A strict-correlation bound on the ground state of five electrons hopping on 10 sites of a square lattice

A finite lattice model has five spin-polarized electrons, at most one per site. The sites are A (0,0), B (3,0), C (0,1), D (1,1), E (2,1), F (3,1), G (0,2), H (1,2), J (2,2), K (1,3):

  A     B
  C D E F
  G H J
    K

The softened Coulomb pair energy 120/√(r² + 1) is rounded to w = 85, 69, 54, 49, 40, 38, 36, 32 at squared distances r² = 1, 2, 4, 5, 8, 9, 10, 13. With n_i counting the particles on site i, the Hamiltonian is Ĥ = T + W, where W is the total repulsion and T hops with amplitude −t = −5 along the bonds AC, BF, CD, CG, DE, DH, EF, EJ, GH, HJ, HK. E₀ is its lowest eigenvalue.

Bounds are rounded outwards (lower ones down, upper ones up). Gaps come from the printed numbers.

The pair energies are
   B  C  D  E  F  G  H  J  K
A 38 85 69 49 36 54 49 40 36
B    36 49 69 85 32 40 49 32
C       85 54 38 85 69 49 49
D          85 54 69 85 69 54
E             85 49 69 85 49
F                36 49 69 40
G                   85 54 69
H                      85 85
J                         69

Upper bounds. Without hopping, the best configuration (list of occupied sites) is ABFGK, with repulsion 38 + 36 + 54 + 36 + 85 + 32 + 32 + 36 + 40 + 69 = 458, so E₀ ≤ 458. A trial vector from diagonalizing 252 states gives E₀ ≤ 453.406, with ⟨n⟩ = A 0.99, B 1.00, C 0.08, D 0.004, E 0.07, F 0.92, G 0.91, H 0.03, J 0.01, K 0.99. Gaps are relative to the 4.594 that hopping gains.

Lower bounds. For any potential u, Ĥ = (T + Σ u_i n_i) + (W − Σ u_i n_i). The first part describes free fermions, and is at least the sum of its lowest filled levels, which are rounded down here. The second is classical, and is at least its minimum over the 252 configurations.
1. Take u = 0. The filled levels sum to −13.108 − 7.745 − 5.866 − 2.970 + 0.000 = −29.689. The classical minimum is 458, at ABFGK. So E₀ ≥ 428.311 (gap 546%).
2. Take the mean field of the trial occupations, Σ_{j≠i} w_ij ⟨n_j⟩, rounded and shifted: u = (0, 18, 120, 131, 128, 36, 32, 139, 114, 10). The filled levels sum to −0.210 + 9.804 + 16.690 + 31.486 + 37.036 = 94.806. The classical minimum is 605 − 519 = 86, at BCEHJ. So E₀ ≥ 180.806 (gap 5934%).
3. Maximize over u, which is Kohn–Sham theory with the strictly correlated functional, and round: u = (7, 0, 40, 54, 45, 26, 23, 55, 34, 9). The filled levels sum to −0.948 + 6.210 + 8.420 + 20.931 + 25.370 = 59.983. The classical minimum is 475 − 82 = 393, at ABCFK (tied with ABCJK, ABEGK, ABFGH, ABFGK, ABFHK, AEFGK, BCDFK and BCFHK). So E₀ ≥ 452.983 (gap 9.2%).

Before u is rounded, mixtures of the free ground states and of the classical minima share one density, A 0.98, B 1.00, C 0.08, D 0.01, E 0.09, F 0.87, G 0.90, H 0.04, J 0.04, K 0.99 (uncertified). The determinant of the filled levels is itself a trial state, with energy at most 453.8. The gap of 0.423 has two sources: the trial vector lies 0.172 above step 3's sum of levels and 0.251 above its classical minimum. Eight of the vector's likeliest configurations are
configuration | repulsion W | Σu | W − Σu above its minimum | probability
ABFGK | 458 | 65 | 0 | 0.818
ABEGK | 477 | 84 | 0 | 0.064
ABCFK | 475 | 82 | 0 | 0.058
ABFHK | 490 | 97 | 0 | 0.020
BCFGK | 502 | 98 | 11 | 0.0099
ABFGH | 504 | 111 | 0 | 0.0094
ABGJK | 473 | 73 | 7 | 0.0069
ABCEK | 497 | 101 | 3 | 0.0040

Changing the hopping, with u optimized anew and each gap relative to that hopping's gain:
t | E₀ ≥, with u = 0 | E₀ ≥, best u | E₀ ≤ | gap
2 | 446.1 | 457.2187 | 457.2540 | 4.7%
5 | 428.3 | 452.983 | 453.406 | 9.2%
15 | 368.9 | 415.70 | 420.82 | 14%
50 | 161.1 | 227.19 | 237.65 | 4.7%
200 | −729.5 | −653.46 | −639.00 | 1.3%